A characteristic polynomial for the four-state quantum Potts model on an open chain of three sites

The bonds ⟨ij⟩ are 1–2, 2–3. Each site has one of four colours. A bond with equal colours has energy J, and each change of one site's colour has amplitude −h. Enclose the lowest eigenvalue E₀ for
  (a) J = 2; h = 3
  (b) J = −2; h = 1

Bounds are rounded outwards (lower ones down, upper ones up). Percentages come from the rounded numbers as printed.

(a) No off-diagonal element is positive, so by Perron–Frobenius some ground state is nonnegative and has every symmetry. Up to the site permutation (1 3), and renaming the colours, the amplitudes (with their weights) are ψ₁ on AAA (4), ψ₂ on AAB (24), ψ₃ on ABA (12), ψ₄ on ABC (24). The weight w counts the configurations that share an amplitude. H is symmetric for the squared norm Σ wψ², and ⟨H⟩ = Σ wψ(Hψ)/Σ wψ². On the amplitudes, H acts as
  (Hψ)₁ = 4ψ₁ − 18ψ₂ − 9ψ₃
  (Hψ)₂ = −3ψ₁ − 7ψ₂ − 3ψ₃ − 12ψ₄
  (Hψ)₃ = −3ψ₁ − 6ψ₂ − 6ψ₃ − 12ψ₄
  (Hψ)₄ = −12ψ₂ − 6ψ₃ − 9ψ₄
The sums of the principal minors, size by size, are 4 − 7 − 6 − 9 = −18; −82 − 51 − 36 + 24 − 81 − 18 = −244; 285 + 162 + 171 + 288 = 906; −549. So q(x) = det(x − H) = x⁴ + 18x³ − 244x² − 906x − 549.

Expand about a whole number just below the spectrum: q(−27 + u) = u⁴ − 90u³ + 2672u² − 27096u + 23184. The roots u are real because H is Hermitian, and positive because the signs alternate. With cₖ the coefficient of uᵏ, Σ 1/u = −c₁/c₀ and Σ 1/u² = (c₁² − 2c₀c₂)/c₀², and each sum exceeds the term of the lowest root. Σ 1/u = 1129/966 gives E₀ ≥ −26.1444 (Newton's step), and Σ 1/u² = (27096² − 2·23184·2672)/23184² gives E₀ ≥ −27 + 23184/√610297920 ≥ −26.0616. The quotient of the sums is a weighted mean of the roots, so E₀ ≤ −27 + 27096·23184/610297920 ≤ −25.9706. The trial state ψ = (7, 7, 8, 8) has Hψ = (−170, −190, −207, −204) and ⟨H⟩ = (−4760 − 31920 − 19872 − 39168)/(196 + 1176 + 768 + 1536) ≤ −26.0391.

Hence −26.0616 ≤ E₀ ≤ −26.0391, a gap of 0.086% of the trial energy's depth below the best unsymmetrized configuration (at 0). Numerically (uncertified) E₀ ≈ −26.0600, so the upper bound has 93% of the slack.

(b) Now
  (Hψ)₁ = −4ψ₁ − 6ψ₂ − 3ψ₃
  (Hψ)₂ = −ψ₁ − 5ψ₂ − ψ₃ − 4ψ₄
  (Hψ)₃ = −ψ₁ − 2ψ₂ − 2ψ₃ − 4ψ₄
  (Hψ)₄ = −4ψ₂ − 2ψ₃ − 3ψ₄
The minors add to −4 − 5 − 2 − 3 = −14; 14 + 5 + 12 + 8 − 1 − 2 = 36; −17 + 22 + 17 + 16 = 38; −109. So q(x) = x⁴ + 14x³ + 36x² − 38x − 109.

Now q(−11 + u) = u⁴ − 30u³ + 300u² − 1072u + 672. Σ 1/u = 67/42 gives E₀ ≥ −10.3732, and Σ 1/u² = (1072² − 2·672·300)/672² gives E₀ ≥ −11 + 672/√745984 ≥ −10.2220. Their quotient gives E₀ ≤ −11 + 1072·672/745984 ≤ −10.0343. The trial state ψ = (5, 4, 3, 3) has Hψ = (−53, −40, −31, −31) and ⟨H⟩ = (−1060 − 3840 − 1116 − 2232)/(100 + 384 + 108 + 216) = −1031/101 ≤ −10.2079.

Hence −10.2220 ≤ E₀ ≤ −10.2079, a gap of 0.23% of the trial energy's depth below the best unsymmetrized configuration (at −4). Numerically E₀ ≈ −10.2131, so the lower bound has 63% of the slack.